First hole band in a continuum model of twisted bilayer WS₂ at 4.5°

Take a moiré period of 4.0 nm and a mass of 0.4 mₑ, rounded so that a wave p = (h, j), in reciprocal vectors 60° apart, costs 313|p|² = 313(h² + hj + j²) meV. Summing over g = (1, 0), (−1, 1), (0, −1), and with illustrative couplings, one valley's holes see −10 Σ cos(g·r + 75°) in layer 1 and −10 Σ cos(g·r − 75°) in layer 2. Tunnelling out of layer 2 multiplies by −6 Σ exp(iq·r), over q = (−1/3, −1/3), (2/3, −1/3), (−1/3, 2/3). Bloch vector k has p = k + G + K in layer 1 and k + G − K in layer 2, with K = (1/3, 1/3). G is any reciprocal vector. With bands E₁(k) ≤ E₂(k) ≤ …, bound the first one's width W and the gap Δ = min E₂ − max E₁, and test whether the band is topological.

Bounds not marked as approximate are rounded outwards (lower ones down, upper ones up), scaled squared distances up and margins down. Percentages and bounds on W and Δ come from the printed numbers.

The potential is at least −21.3 and the tunnelling at most 18 in norm, so H ≥ 313|p|² − 39.3. Using that on the waves beyond a cutoff, in the Schur complement, gives a lower matrix to set against Ritz's. At Γ and ±K, combine each wave with its turns by 120°, which takes (1, 0) to (−1, 1), and by 240°, weighted by 1, ωᵐ and ω²ᵐ, with ω = exp(2πi/3). H conserves this rotation index m, and the waves with |p|² ≤ 1/3 give these small matrices:

k | m | layer: diagonal entry | size of coupling | lowest level ≤ | with more waves
Γ | 0 | 1: 313/3 − 10 cos 75° ≈ 101.75; 2: 313/3 − 10 cos 75° ≈ 101.75 | 12 | 89.8 | [89.4, 89.5]
Γ | 1 | 1: 313/3 − 10 cos 195° ≈ 113.99; 2: 313/3 − 10 cos 195° ≈ 113.99 | 6 | 108.0 | [107.1, 107.2]
Γ | 2 | 1: 313/3 − 10 cos 315° ≈ 97.26; 2: 313/3 − 10 cos 315° ≈ 97.26 | 6 | 91.3 | [91.1, 91.2]
K | 0 | 1: 313/3 − 10 cos 75° ≈ 101.75; 2: 0 | 6√3 | −1.0 | [−1.6, −1.5]
K | 1 | 1: 313/3 − 10 cos 315° ≈ 97.26 | – | 97.3 | [96.7, 96.8]
K | 2 | 1: 313/3 − 10 cos 195° ≈ 113.99 | – | 114.0 | [113.2, 113.3]

Inversion with the layers swapped gives −K the levels of K, with the same m. In the whole zone |k| ≤ 1/√3, and one lower matrix serves for all levels below 98 if the omitted waves lie higher:

waves | omitted waves at least | upper − lower for E₁ and E₂ at the corners
24 | 313(√(13/3) − 1/√3)² − 39.3 ≈ 669 | up to about 0.030

The symmetry k → −k, the rotations and a mirror with complex conjugation leave 1/12 of the zone, a triangle with corners Γ = (0, 0), M = (1/2, 0) and K = (1/3, 1/3). Cut it into cells, and let μ ≤ E₁ be the lower matrix's least eigenvalue. For any point c, μ − 313|k − c|² is concave in k, so its least value at the corners bounds the whole cell. With rounded entries, four triangles give E₁ ≥ −1.7:

corners | μ there | c | 313 × squared distance to c | least difference
Γ, M, (1/6, 1/6) | 89.4, 18.9, 23.9 | (0.37, 0.07) | 52.5, 4.0, 9.8 | 14.1
(1/6, 1/6), (1/3, 1/12), K | 23.9, 17.1, −1.6 | (0.33, 0.33) | 25.1, 18.8, 0.1 | −1.7
(1/3, 1/12), (5/12, 1/6), K | 17.1, 4.7, −1.6 | (0.33, 0.33) | 18.8, 6.3, 0.1 | −1.7
(1/3, 1/12), M, (5/12, 1/6) | 17.1, 18.9, 4.7 | (5/12, 1/6) | 6.6, 6.6, 0 | 4.7

From above, freeze each cell's lowest state at its centre. Its energy is convex in k, so the corners prove E₁ ≤ 95.5:

corners | frozen state's energy there
Γ, (1/4, 0), (1/12, 1/12) | 95.5, 40.2, 57.0
(1/12, 1/12), (1/4, 0), (1/6, 1/6) | 55.4, 41.9, 24.6
(1/6, 1/6), M, K | 24.2, 23.8, −1.1
(1/4, 0), M, (1/6, 1/6) | 40.9, 21.7, 26.1

E₂ is bounded from below like E₁, after adding to the lower matrix a large multiple of the projector on the centre's lowest state, which has rank one. Conversely, E₁ ≤ −1.531 at K, E₁ ≥ 89.445 at Γ and E₂ ≤ 31.188 at M, so Δ ≤ −58.257 and W ≥ 90.976. The slack is the distance to that, as a share of it. Now bisect the worst cell repeatedly, each half keeping its parent's bound if that is better. Here the corner values and distances aren't rounded.

triangles, at most | min E₁ ≥ | max E₁ ≤ | min E₂ ≥ | W ≤ | slack | time
4 | −1.6 | 95.5 | 27.6 | 97.1 | 6.7% | 70 ms
16 | −1.543 | 89.519 | 30.982 | 91.062 | 0.095% | 0.2 s
64 | −1.543 | 89.519 | 31.187 | 91.062 | 0.095% | 0.6 s

So 90.976 ≤ W ≤ 91.062 and −58.332 ≤ Δ ≤ −58.257 meV. The bands overlap in energy, so these bounds don't show that band 1 is separate, or decide its Chern number.

As the bias (half of which is added to layer 1, and half taken from the last layer) varies from its 0 meV, these are the lowest state's m and the least margin by which it lies below the next:

bias | Γ | K | −K
0 | 0, by 1.6 | 0, by 98 | 0, by 98
5 | 0, by 1.4 | 0, by 103 | 0, by 93
15 | 0, by 0.16 | 0, by 113 | 0, by 83
40 | 2, by 2.0 | 0, by 137 | 0, by 58
80 | 2, by 3.2 | 0, by 177 | 0, by 21

So bands 1 and 2 touch at Γ between 15 and 40.